Three-index conditions on a few orbitals: the cyanogen radical anion (NCCN⁻), (7e, 8o)

The model geometry is planar C2h, with these bond lengths in Å: C1–N1, C2–N2 1.20; C1–C2 1.38. Angle: N1–C1–C2 161°. Dihedral: N1–C1–C2–N2 180°. H is the Coulomb Hamiltonian of 7 electrons in the 8 natural orbitals of a ²Bu CASSCF/cc-pVDZ solution, with 10 inner orbitals (4 ag, 1 au, 5 bu) kept full. This finite model is defined by its integrals in double precision, and its lower bounds say nothing about the continuum.

Orbitals (C2h labels; main atomic weights):
1 (ag): σ(C1–C2); C 2p 62%, C 2s 34%
2 (ag): in-plane π(C–N); N 2p 68%, C 2p 31%
3 (bg): π(C–N); N 2p 68%, C 2p 31%
4 (bu): in-plane π*(C–N); N 2p 67%, C 2p 25%
5 (au): π*(C–N); N 2p 63%, C 2p 33%
6 (ag): in-plane π*(C–N, C–C); C 2p 62%, N 2p 31%
7 (bu): σ*(C1–C2); C 2s 61%, C 2p 32%
8 (bg): π*(C–N, C–C); C 2p 65%, N 2p 32%

The determinant Φ with occupations |22210000⟩ and unpaired spins up lies at −184.5572 hartree. E is H's lowest doublet eigenvalue, in millihartree (mEh) from there, and −E will be called the correlation energy. On which orbitals must T1 and T2′ be imposed to mend the DQG lower bound?

Energy bounds are rounded outwards (lower ones down, upper ones up). The gaps and percentages that follow come from the printed numbers.

⟨H⟩ is linear in the one- and two-electron density matrices (the moments), so its minimum under conditions that every state obeys is a lower bound, here certified in interval arithmetic. The minimizing moments are called the optimum. With annihilators a, occupations n = a†a and their total N, ⟨B†B⟩ ≥ 0 for any linear combination B of monomials aa (D), a†a† (Q) or a†a (G). For aaa (T1) or a†aa (T2), the three-electron terms cancel in ⟨B†B + BB†⟩ ≥ 0. T2′ is ⟨B†B + CC†⟩ ≥ 0, where C is of type a†aa and B adds single annihilators to it. With S_z = S = 1/2, the sum rules are ⟨X(N↑ − 4)⟩ = ⟨X(N↓ − 3)⟩ = ⟨XS₊⟩ = 0 for X = 1 or a†a.

Full CI (588 ²Bu functions) gives a state Ψ with the leading weights |22210000⟩ 0.924, |21210100⟩ 0.014, |21121000⟩ 0.014, |22012000⟩ 0.014, |22101100⟩ 0.0097, |21110101⟩ 0.0056 and occupations 1.988, 1.952, 1.932, 1.002, 0.058, 0.045, 0.013, 0.012. Ψ proves E ≤ −91.069 and is numerically exact, so a lower bound's gap to that is its own slack. DQG gives E ≥ −106.41 in 0.6 s, a gap of 15.341 mEh, or 17% of the correlation energy.

Restricted to k orbitals, T1 and T2′ are matrices with one row for each operator, or C(2k,3) + 2k C(2k,2) + 2k rows. The DQG optimum, with (uncertified) occupations 1.979, 1.937, 1.921, 0.978, 0.097, 0.048, 0.018, 0.022, violates them by over 10⁻⁵ on 9 of the 28 pairs, 45 of the 56 triples and 70 of the 70 quadruples of orbitals. An eigenvalue is the least value of a condition's mean square over B with coefficients of norm 1. Each line below adds the conditions on one of the most violated sets to DQG, or on all sets of a size at once, as separate matrices.
orbitals | rows | lowest eigenvalue | E ≥ | DQG gap closed
{1,2} | 32 | −0.0013 | −106.39 | 0.1%
{3,8} | 32 | −0.0011 | −106.39 | 0.1%
{2,4,6} | 116 | −0.0078 | −105.57 | 5.5%
{3,5,8} | 116 | −0.0075 | −105.44 | 6.3%
{1,3,7} | 116 | −0.0039 | −105.90 | 3.3%
{1,2,4,6} | 288 | −0.0080 | −105.13 | 8.3%
{2,4,6,7} | 288 | −0.0080 | −105.36 | 6.8%
{2,3,4,6} | 288 | −0.0078 | −105.54 | 5.7%
{2,4,5,6} | 288 | −0.0078 | −105.56 | 5.5%
all pairs | 896 | – | −106.36 | 0.3%
all triples | 6496 | – | −104.17 | 15%

Now grow the best of those quadruples, 1 [σ(C1–C2)], 2 [in-plane π(C–N)], 4 [in-plane π*(C–N)] and 6 [in-plane π*(C–N, C–C)], by adding each time the orbital that exposes the lowest eigenvalue. The DQG optimum violates T1 on the set. For B = a₆↑a₄↑a₂↑ (braces are anticommutators), {B†, B} = n₂↑n₄↑n₆↑ + (1−n₂↑)(1−n₄↑)(1−n₆↑) = 1 − n₂↑ − n₄↑ − n₆↑ + n₂↑n₄↑ + n₂↑n₆↑ + n₄↑n₆↑ has the rounded mean 0.000 in Ψ, but −0.008 in that optimum.
The DQG optimum violates T2′ on the set. Take B₁ = a†₁↓a₆↑a₄↓ and B₂ = a†₁↓a₄↑a₂↓.
rounded mean of | Ψ | DQG
{B₁†, B₁} = (1−n₁↓)n₄↓n₆↑ + n₁↓(1−n₄↓)(1−n₆↑) = n₁↓ − n₁↓n₄↓ − n₁↓n₆↑ + n₄↓n₆↑ | 0.9466 | 0.9482
{B₂†, B₂} = (1−n₁↓)n₂↓n₄↑ + n₁↓(1−n₂↓)(1−n₄↑) | 0.0161 | 0.0081
{B₁†, B₂} = [(1−n₁↓) + n₁↓]a†₄↓a†₆↑a₄↑a₂↓ = a†₄↓a†₆↑a₄↑a₂↓ | 0.0984 | 0.0986
In the last column the cross term's size exceeds the Cauchy–Schwarz limit √(0.9482×0.0081) = 0.0876. For B = B₁ − 8B₂, ⟨B†B + BB†⟩ = 0.9482 + 64×0.0081 − 16×0.0986 = −0.1110, against 0.4026 in Ψ. With 288 rows on {1,2,4,6} (0.8 s), E ≥ −105.13: 8.3% of the DQG gap is closed.

Adding orbital 3, 5, 7 or 8 would expose an eigenvalue of −0.0018, −0.00052, −0.0056 or −0.0019, so 7 [σ*(C1–C2)] is next. The previous optimum violates T1 on the enlarged set. For B = a₇↑a₆↑a₁↑, {B†, B} = n₁↑n₆↑n₇↑ + (1−n₁↑)(1−n₆↑)(1−n₇↑) = 1 − n₁↑ − n₆↑ − n₇↑ + n₁↑n₆↑ + n₁↑n₇↑ + n₆↑n₇↑ has the mean 0.0006 in Ψ, but −0.0010 in that optimum.
The previous optimum violates T2′ on the enlarged set. Take B₁ = a†₁↓a₇↑a₆↑ and B₂ = a†₇↓a₇↑a₄↑.
rounded mean of | Ψ | optimum
{B₁†, B₁} = (1−n₁↓)n₆↑n₇↑ + n₁↓(1−n₆↑)(1−n₇↑) = n₁↓ − n₁↓n₆↑ − n₁↓n₇↑ + n₆↑n₇↑ | 0.9597 | 0.9622
{B₂†, B₂} = n₄↑n₇↑(1−n₇↓) + (1−n₄↑)(1−n₇↑)n₇↓ | 0.0025 | 0.0004
{B₁†, B₂} = [n₇↑ + (1−n₇↑)]a†₆↑a†₇↓a₄↑a₁↓ = a†₆↑a†₇↓a₄↑a₁↓ | −0.0363 | −0.0419
In the last column the cross term's size exceeds the Cauchy–Schwarz limit √(0.9622×0.0004) = 0.0196. For B = B₁ + 15B₂, ⟨B†B + BB†⟩ = 0.9622 + 225×0.0004 − 30×0.0419 = −0.2048, against 0.4332 in Ψ. With 580 rows on {1,2,4,6,7} (1.5 s), E ≥ −102.73: 24% of the DQG gap is closed.

Adding orbital 3, 5 or 8 would expose an eigenvalue of −0.0052, −0.0027 or −0.0031, so 3 [π(C–N)] is next. The previous optimum violates T1 on the enlarged set. Take B₁ = a₇↑a₃↓a₃↑ and B₂ = a₇↑a₁↓a₁↑.
rounded mean of | Ψ | optimum
{B₁†, B₁} = n₃↑n₃↓n₇↑ + (1−n₃↑)(1−n₃↓)(1−n₇↑) = 1 − n₃↑ − n₃↓ − n₇↑ + n₃↑n₃↓ + n₃↑n₇↑ + n₃↓n₇↑ | 0.0233 | 0.0251
{B₂†, B₂} = n₁↑n₁↓n₇↑ + (1−n₁↑)(1−n₁↓)(1−n₇↑) | 0.0016 | 0.0010
{B₁†, B₂} = [n₇↑ + (1−n₇↑)]a†₃↑a†₃↓a₁↓a₁↑ = a†₃↑a†₃↓a₁↓a₁↑ | 0.0027 | 0.0065
In the last column the cross term's size exceeds the Cauchy–Schwarz limit √(0.0251×0.0010) = 0.0050. For B = B₁ − 3B₂, ⟨B†B + BB†⟩ = 0.0251 + 9×0.0010 − 6×0.0065 = −0.0049, against 0.0215 in Ψ.
The previous optimum violates T2′ on the enlarged set. For B = a†₃↑a₇↓a₁↓, {B†, B} = n₁↓(1−n₃↑)n₇↓ + (1−n₁↓)n₃↑(1−n₇↓) = n₃↑ − n₁↓n₃↑ + n₁↓n₇↓ − n₃↑n₇↓ has the mean 0.001 in Ψ, but −0.003 in that optimum. With 1,024 rows on {1,2,3,4,6,7} (2.3 s), E ≥ −101.62: 31% of the DQG gap is closed.

Adding orbital 5 or 8 would expose an eigenvalue of −0.0090 or −0.0063, so 5 [π*(C–N)] is next. With 1,652 rows on {1,2,3,4,5,6,7} (3.5 s), E ≥ −98.26: 53% of the DQG gap is closed.

Orbital 8 [π*(C–N, C–C)] comes last. With 2,496 rows on {1,2,3,4,5,6,7,8} (8.6 s), E ≥ −91.677: 96% of the DQG gap is closed, and 0.608 mEh (0.67% of the correlation energy) is left.

So 7 of the 8 orbitals, with 66% of the rows, bring 55% of what all 8 gain.